Bounds on the magnetization curve of the spin-1/2 Heisenberg antiferromagnet on the honeycomb lattice

Spins 1/2 sit on the infinite honeycomb lattice. Its 2D cell has two sites (A1, A2), and A2(−1,0) is A2 shifted by (−1,0) cells. Each cell's three bonds are equivalent, with J = 1: A1–A2, A1–A2(−1,0), A1–A2(0,−1).
H = Σ J Sᵢ·Sⱼ − h Σ Sᶻᵢ counts each bond once, with ħ = 1. Bound the ground-state energy per site e at every h ≥ 0, and the field h* at which all spins become polarized.

Decimal bounds and ranges are rounded outwards (lower ends down, upper ends up). Gaps come from the rounded bounds.

Let c be the mean of ⟨S·S⟩ over the bonds, and m that of ⟨Sᶻ⟩. Then e = (3/2)c − hm. A piece with total spin T has Tᶻ ≤ T, so any rising line under its levels, plotted against T, is an operator inequality in Tᶻ. Averaged over the piece's symmetry copies, it holds for these means in any state. S₁, S₂, … are a piece's spins as listed, and a sum of spins shares its letter with its quantum number.

The bond A1–A2 has levels −3/4, 1/4 at T = 0, 1, so c ≥ max[−3/4, 2m − 3/4].
(a) On the three-arm star {A1, A2, A2(−1,0), A2(0,−1)}, K = S₂+S₃+S₄ and T = S₁+K give S₁·K = (1/2)T(T+1) − (1/2)K(K+1) − 3/8. Its lowest level for each T is −3/4, −5/4, 3/4 at T = 0, 1, 2, and Tᶻ averages to 4m. So
  3c ≥ max[−5/4, 8m − 13/4].

Minimizing e under these, with c ≤ 1/4 and |m| ≤ 1/2, gives a broken line:
h | optimal c | optimal m | e ≥
0 to 3 | −5/12 | 1/6 | −5/8 − (1/6)h
above 3 | 1/4 | 1/2 | 3/8 − (1/2)h
As e is concave in h, and its slope is at least −1/2, only the corners need proof, each by a positive combination of the inequalities:
  h = 0: e = (3/2)c ≥ −5/8
  h = 3: e = (3/2)(c − 2m) ≥ −9/8

Trial states give upper bounds. In the cone state the spins have azimuth 0° at A1, 180° at A2 in every cell, and one polar angle θ. So e ≤ −(3/8) sin²θ + (3/8) cos²θ − (1/2)h cos θ, which is least at cos θ = (1/3)h, up to 1.
State 1 has A1 down and the rest up: c = −1/4 and m = 0, so e ≤ −3/8.
State 2 has all spins up: c = 1/4 and m = 1/2, so e ≤ 3/8 − (1/2)h.

The pieces are added one at a time below. Gaps are relative to 0.375, the size of the trial energy at h = 0. The last column is what the inequalities allow once e is at most the trial energy, before that is rounded.
h | e ≥ from bonds | with (a) | e ≤ | gap | m over its saturated value
0 | −1.125 | −0.625 | −0.375 (state 1) | 67% | ≤ 0.50
0.5 | −1.125 | −0.709 | −0.395 (cone) | 84% | ≤ 0.59
1 | −1.125 | −0.792 | −0.458 (cone) | 89% | ≤ 0.67
1.5 | −1.125 | −0.875 | −0.562 (cone) | 83% | ≤ 0.75
2 | −1.125 | −0.959 | −0.708 (cone) | 67% | 0.08 to 0.84
2.5 | −1.125 | −1.042 | −0.895 (cone) | 39% | 0.21 to 0.92

Above h = 3 the lower bound equals the polarized state's energy, so h* ≤ 3. The cone is lower than that state up to h = 3. So h* = 3 exactly.